Closed-walk bounds for the Kitaev model on a 2/7-depleted square lattice, K = (3, 3, 1, 1)

Spins 1/2, with their three Pauli matrices Γ, sit on an infinite square lattice with 2/7 of its sites removed. Its 2D cell has five sites (A1, A2, B1, B2, C), and C(0,1) is C shifted by (0,1) cells. Each cell's seven bonds form four symmetry classes:
class 1, K₁ = 3: A1–C, A2–C(0,1) (making three-site paths)
class 2, K₂ = 3: A1–B2, A2–B1 (making dimers)
class 3, K₃ = 1: A1–B1, A2–B2 (making dimers)
class 4, K₄ = 1: B1–B2(1,0) (making dimers)
A site uses a different Γ for each of its bonds in H = Σ K ΓᵢΓⱼ. Bound the ground-state energy per site, e, without assuming a flux sector.

Bounds are rounded outwards (lower ones down, upper ones up). Gaps come from the printed bounds.

Kitaev's mapping turns H into free Majorana fermions with conserved bond signs uᵢⱼ = −uⱼᵢ = ±1. For the best signs, e = −⟨|ε|⟩/2, averaged over the eigenvalues ε of Mᵢⱼ = iKuᵢⱼ. Row sums show |ε| ≤ 7. The moments μₙ = ⟨εⁿ⟩ count closed walks, and odd loops cancel against their reverses. Let w₁ be the mean product of iu around these loops, from −1 (π flux) to 1:
w₁: A1–B1–A2–B2, one square a cell
With ΣK² = 19 at A1, 11 at B1 and 18 at C,
  μ₂ = 78/5
  μ₄ = 1922/5 + (72/5)w₁
  μ₆ = 53226/5 + 864w₁
  μ₈ = 1555042/5 + (199008/5)w₁

Cauchy–Schwarz gives e ≥ −√μ₂/2 ≥ −1.9749. An even polynomial that touches t = |ε| from above at 2 and 5 uses more:
  5900 + 2211t² − 68t⁴ + t⁶ − 6860t = (t − 2)²(t − 5)²(59 + 14t + t²) ≥ 0.
Averaging gives 6860⟨|ε|⟩ ≤ 124488/5 − (576/5)w₁, which is at most 125064/5, at w₁ = −1. So e ≥ −15633/8575 > −1.8231.

For a trial sector, take u = 1 along each bond as listed, but −1 on A2–B2 and A1(0,1)–B2(0,1), repeated by (1,1) and (1,−1). Then w₁ = −1, and this sector has μ₄ = 370 and μ₆ = 48906/5. Hölder's inequality gives e ≤ −√(μ₂³/μ₄)/2 ≤ −1.6016, and polynomials under |ε| of degree 8, 12, 16, 20 and 60 give −1.7149, −1.7230, −1.7283, −1.7429 and −1.7539. An uncertified band sum is −1.7544.

Any even polynomial above |ε| on [0, 7] bounds e from below once every loop is given its worst flux. A linear program picks one of each degree, and Sturm's theorem checks it. The last two columns describe the uncertified optimum, and like the gap they use the loop relations.
degree | loop types | e ≥ | with loop relations | relative gap to −1.7539 | touches at t | w₁
2 | 0 | −1.9749 | −1.9749 | 13% | 4.0 | –
4 | 1 | −1.8999 | −1.8999 | 8.3% | 3.4, 7.0 | −1
6 | 1 | −1.8202 | −1.8202 | 3.8% | 2.1, 5.2 | −1
8 | 1 | −1.8119 | −1.8119 | 3.3% | 2.0, 5.1, 7.0 | −1
10 | 3 | −1.7796 | −1.7796 | 1.5% | 1.2, 3.6, 5.4 | −0.72
12 | 6 | −1.7747 | −1.7726 | 1.1% | 1.0, 3.4, 5.4, 7.0 | −0.78
14 | 10 | −1.7639 | −1.7629 | 0.51% | 0.6, 3.2, 5.0, 5.5 | −0.95
16 | 19 | −1.7619 | −1.7611 | 0.41% | 0.6, 3.2, 4.7, 5.4, 7.0 | −0.98
18 | 37 | −1.7590 | −1.7569 | 0.17% | 0.5, 2.9, 3.7, 5.3, 5.6 | −0.96
20 | 81 | −1.7583 | −1.7564 | 0.14% | 0.5, 2.8, 3.6, 5.2, 5.5, 7.0 | −1.00
The 4644 loop relations at degree 20 are among the linear inequalities that follow when two loops' signs fix that of a third.

The best lower bound is the table's entry for degree 20 with loop relations, from a separate polynomial that isn't printed. So −1.7564 ≤ e ≤ −1.7539. At degree 20 with the loop relations, w₁ ≥ −0.72 would force e ≥ −1.7537, so over 86% of those squares have π flux.